A Delsarte–Yudin test of the axes through an eigenspace embedding of the bilinear-forms graph of 2×3 matrices over GF(2) as a ground state of 1/r² on ℝP⁴¹

N = 64 undirected axes in ℝ⁴² act as classical particles. Two at an angle θ have the distance r = sin θ. The energy E sums 1/r² over all 2016 pairs, and E₀ is its minimum. The candidate is the axes through the vertices of the bilinear-forms graph of 2×3 matrices over GF(2), which is distance-regular with intersection array {21, 12; 1, 6}, projected on the eigenspace −3 of its adjacency matrix and normalized.

Bounds are rounded outwards (lower ones down, upper ones up). Unlike other decimals, differences from a bound (also as percentages) use its printed value.

A vertex has 21, 42 others at graph distances 1, 2. The eigenvalue equation for the inner products t_i at distance i reads 21t₁ = −3, 1 + 8t₁ + 12t₂ = −3t₁, so they are −1/7, 1/21. Their squares sum to 32/21 over all vertices, which confirms the dimension 64/(32/21) = 42. For axes these inner products are squared.

With t = cos²θ, a pair has f(t) = 1/(1 − t). The zonal polynomials of ℝP⁴¹ are P₁ = (42t − 1)/41, P₂ = (2024t² − 264t + 3)/1763, P₃ = (7360t³ − 2208t² + 138t − 1)/5289, … Decimals are calculated from unrounded values, and then rounded.
t | partners n | f | P₁ | P₂ | P₃
1/441 | 42 | 441/440 | −19/861 | 0.0013680 | −0.00013204
1/49 | 21 | 49/48 | −1/287 | −3709/4232963 | 0.00018137
So E/N = ½ Σ n f = 55909/1760. The candidate's structure factors S_k = 1 + Σ n P_k are S₁ = 0, S₂ = 1.0391, S₃ = 0.99826, so it's a 1-design. Any configuration's S_k are sums of squares, and for h = Σ c_k P_k,
2E/N = 64c₀ − h(1) + Σ n (f − h) + Σ_(k≥1) c_k S_k.
A bound needs h ≤ f and c₁, c₂, … ≥ 0.

Interpolating f at its own 1/441, 1/441, 1/49, 1/49 gives Newton coefficients 441/440, 194481/193600, 1.0254788, 1.0468429, and h = 1.0256166 + 1.1242684 P₁ + 1.144051 P₂ + 0.7522761 P₃. It proves E₀/N ≥ 30.7966, and misses the candidate by (c₂S₂ + c₃S₃)/2 ≈ 0.970.

With S₁ = 0 the 63 partners have the mean t = 11/1323, so Jensen's inequality suggests a tangent nearby. At t = 1/100, f = 100/99 and f′ = 10000/9801, so the tangent is h = 210800/205821 + (205000/205821) P₁. The slack f − h = (10000/9801)(t − 1/100)²/(1 − t) is nonnegative on [0, 1). Hence E₀/N ≥ (64c₀ − h(1))/2 = (64 × 210800/205821 − 200/99)/2, and
31.76400 ≤ E₀/N ≤ 31.76648.

These bounds differ by 0.00248, which is 0.46% of the 0.541 saved over random positions. Of the slack, 52.0% comes from t = 1/441 and 48.0% from t = 1/49. The candidate is not a ground state: numerical descent reaches a verified E/N ≤ 31.76441, which is below the candidate's E/N by 0.00207, or 83% of the gap. So 31.76400 ≤ E₀/N ≤ 31.76441.